Bounds on ground-state correlations in the attractive Hubbard model on the sawtooth chain at n = 1

Spin-½ electrons move on an infinite one-dimensional lattice with sites A and B in each cell. Each cell's bonds, with the far end's cell offset in brackets, are of two types:
  α (base): A–A(1)
  β (teeth): A–B, B–A(1)
Coordination numbers are 4 for A, and 2 for B.

  H = −Σ_bonds t T_ij + Σ_sites U d_i,

with T_ij = Σ_σ (c†_iσ c_jσ + h.c.), n_i = n_i↑ + n_i↓ and d_i = n_i↑ n_i↓. Here t = 1 and U = −4. There is n = 1 electron per site, and e is the ground-state energy per site. What can be proved about ⟨d(B0)⟩ and ⟨n(B0)⟩ and about other local means, in any ground state averaged over the translations and point symmetries of H? Sites are named by position, so B1 is site B of cell 1.

Bounds and proved ranges are rounded outwards (lower ends down, upper ends up). Percentages and ratios come from the printed numbers.

Averaging also over spin rotations changes none of the means bounded here. The state's expectation values (moments) have the given density, and obey four more kinds of constraint. Minimizing and maximizing a mean over all symmetric moments that do so is a semidefinite program, whose dual certifies the range.

Positivity: ⟨O†O⟩ ≥ 0 for every O on one bond, and for all linear combinations of the following. Operators are taken from windows: those of radius 0 to 3, counted in bonds, around the site B0 hold 1, 3, 7 and 11 sites. The largest supplies c_i; b_i. That of radius 1 supplies S_i; {n_i, n_i²}; c_i c_i; c†_i c_j; c_i c_j; ñ_i c_j; S_i c_j; c†_i c_j c_j; S_i S_j; c†_i c_j c_k; S_i b_j; ñ_i ñ_j c_k. Here a pair i, j is a bond; a triple i, j, k is any three connected sites; ñ_i = n_i − 1; b_iσ = (2n_i,−σ − 1)c_iσ; S is the spin. Adjoints and all spin components are included. Positivity is also imposed for all O on the sites A0 B0 A1, B0 A1 B1, A0 A1 B1 and A0 A1 A2. These involve 472 moments and give e ≥ −2.8087.

Energy: a ground state lies below every trial state. Uncorrelated sites, filled at random so as to minimize just the on-site terms, have energy −2. A BCS state (on-site pair amplitudes up to 0.36) gives e ≤ −2.6654. Matrix-product states of bond dimension 16 and 40 give e ≤ −2.7810 and −2.7814. So the moments' energy is held below −2.7814.

Stationarity: ⟨[H, O]⟩ = 0 for every number-conserving O. A search among O of low degree gave 28 independent equations with no new moments, raising the bound to −2.8072. Of four simple examples, the three most violated without stationarity follow. We write P_ij = c†_i↑ c†_i↓ c_j↓ c_j↑ + h.c., X_ij = Σ_σ (c†_iσ c_jσ + h.c.) n_i,−σ, Y_ij = Σ_σ (c†_iσ c_jσ + h.c.)(n_i,−σ − n_j,−σ)², S_ij = ½ c†_i σ c_j + h.c. (σ being the Pauli matrices) and R_kij = c†_k↑ c†_k↓ (c_i↓ c_j↑ + c_j↓ c_i↑) + h.c.
O = Σ_σ n_i,−σ c†_iσ c_jσ − h.c., with i = B1, j = A1, gives after merging equivalent terms
  4⟨d(B1)⟩ − ⟨n(A1) n(B1)⟩ + 4⟨S(A1)·S(B1)⟩ + 2⟨P(A1,B1)⟩ + 2⟨X(A1,B1)⟩ − ⟨X(B1,A1)⟩ − 2⟨Y(A1,B1)⟩ + ⟨X(B1,A0)⟩ + ⟨X(B0,B1)⟩ − 0.5⟨n(B1) T(A1,A2)⟩ + 2⟨S(B1)·S(A1,A2)⟩ + ⟨R(B1,A1,A2)⟩ = 0.
From the best trial state's unrounded means these terms are about 2.117, −0.689, −0.255, 0.705, 0.709, −0.555, −1.500, −0.110, −0.286, −0.204, −0.259 and 0.327, which cancel to three decimals. Without stationarity, the moments found at the lowest and highest ⟨d(B0)⟩ make it −0.36 and 0.48.
O = Σ_σ c†_iσ c_jσ − h.c., with i = B1, j = A1, gives after merging equivalent terms
  −2⟨n(A1)⟩ + 2⟨n(B1)⟩ + ⟨T(A1,B1)⟩ + 4⟨X(A1,B1)⟩ − 4⟨X(B1,A1)⟩ − ⟨T(A1,A2)⟩ + ⟨T(A0,B1)⟩ + ⟨T(B0,B1)⟩ = 0.
From the best trial state's unrounded means these terms are about −1.45378, 2.54622, 0.95739, 1.41880, −2.21996, −0.64070, −0.15351 and −0.45445, with sum 0.00001. Without stationarity, the moments found at the lowest and highest ⟨d(B0)⟩ make it −0.35 and 0.48.
O = Σ_σ n_i,−σ c†_iσ c_jσ − h.c., with i = A2, j = A1, gives after merging equivalent terms
  4⟨d(A1)⟩ + ⟨X(A1,B1)⟩ − ⟨n(A1) n(A2)⟩ + 4⟨S(A1)·S(A2)⟩ + 2⟨P(A1,A2)⟩ − 2⟨Y(A1,A2)⟩ + ⟨X(A1,B2)⟩ + ⟨X(A0,A2)⟩ − 0.5⟨n(A1) T(B1,A2)⟩ + 2⟨S(A1)·S(B1,A2)⟩ + ⟨R(A1,B1,A2)⟩ − 0.5⟨n(A2) T(A1,B2)⟩ + 2⟨S(A2)·S(A1,B2)⟩ + ⟨R(A2,A1,B2)⟩ − 0.5⟨n(A2) T(A1,A3)⟩ + 2⟨S(A2)·S(A1,A3)⟩ + ⟨R(A2,A1,A3)⟩ = 0.
Without stationarity, the moments found at the lowest and highest ⟨d(B0)⟩ make it −0.08 and −0.02.

Stability: the state is a ground state of H − μN for some chemical potential μ, so ⟨O†[H − μN, O]⟩ ≥ 0. This is imposed for linear combinations of one-site operators from the window of radius 1. Since μ is unknown, they have to conserve N. For Hermitian O it is the sum rule ⟨[O, [H, O]]⟩ ≥ 0:
  O = d(B0) gives 2⟨X(B0,A0)⟩ ≥ 0;
  O = n(B0) gives 2⟨T(A0,B0)⟩ ≥ 0.

The table has the proved ranges as constraints are added, and then as some are weakened again.
constraints | ⟨d(B0)⟩ | ⟨n(B0)⟩ | seconds
single bonds and energy | 0.000 to 0.912 | 0.098 to 1.902 | 0.1
positivity and energy | 0.386 to 0.636 | 0.965 to 1.452 | 2
+ stationarity | 0.431 to 0.576 | 1.059 to 1.353 | 2
+ stability | 0.431 to 0.576 | 1.059 to 1.353 | 2
all four, with the mean-field ceiling −2.6654 | 0.260 to 0.650 | 0.711 to 1.490 | 2
no energy ceiling | 0.000 to 0.751 | 0.201 to 1.650 | 2
no energy ceiling and no stability | 0.000 to 0.774 | 0.201 to 1.668 | 2
For ⟨d(B0)⟩, stationarity narrows the range by 42%. With no ceiling it is 5.2 times as wide. For ⟨n(B0)⟩, stationarity narrows the range by 40%. With no ceiling it is 4.9 times as wide.

With all constraints, the proved ranges are these, beside uncertified values.
mean | bonds apart | proved range | best trial state | mean field
⟨n(B0)⟩ | 0 | 1.059 to 1.353 | 1.273 | 1.227
⟨n(A0)⟩ | 0 | 0.647 to 0.941 | 0.727 | 0.773
⟨d(B0)⟩ | 0 | 0.431 to 0.576 | 0.529 | 0.509
⟨d(A0)⟩ | 0 | 0.183 to 0.351 | 0.223 | 0.232
⟨T(A0,B0)⟩ | 1 | 0.811 to 1.015 | 0.957 | 0.842
⟨T(A0,A1)⟩ | 1 | 0.510 to 0.802 | 0.641 | 0.685
⟨S(A0)·S(B0)⟩ | 1 | −0.075 to −0.052 | −0.064 | −0.068
⟨S(A0)·S(A1)⟩ | 1 | −0.070 to −0.019 | −0.035 | −0.044
⟨n(A0) n(B0)⟩ | 1 | 0.563 to 0.848 | 0.689 | 0.862
⟨n(A0) n(A1)⟩ | 1 | 0.239 to 0.977 | 0.444 | 0.539
⟨P(A0,A1)⟩ | 1 | 0.006 to 0.342 | 0.154 | 0.223
⟨P(A0,B0)⟩ | 1 | 0.199 to 0.452 | 0.352 | 0.298

The sign of the spin correlation is antiferromagnetic for ⟨S(A0)·S(B0)⟩ and ⟨S(A0)·S(A1)⟩. The ranges prove, for instance, ⟨n(B0)⟩ > ⟨n(A0)⟩, ⟨d(B0)⟩ > ⟨d(A0)⟩ and ⟨T(A0,B0)⟩ > ⟨T(A0,A1)⟩. They exclude the mean-field value of ⟨n(A0) n(B0)⟩. The energy itself is known to 3.3% of the 0.7814 gained over the uncorrelated sites: −2.8072 ≤ e ≤ −2.7814.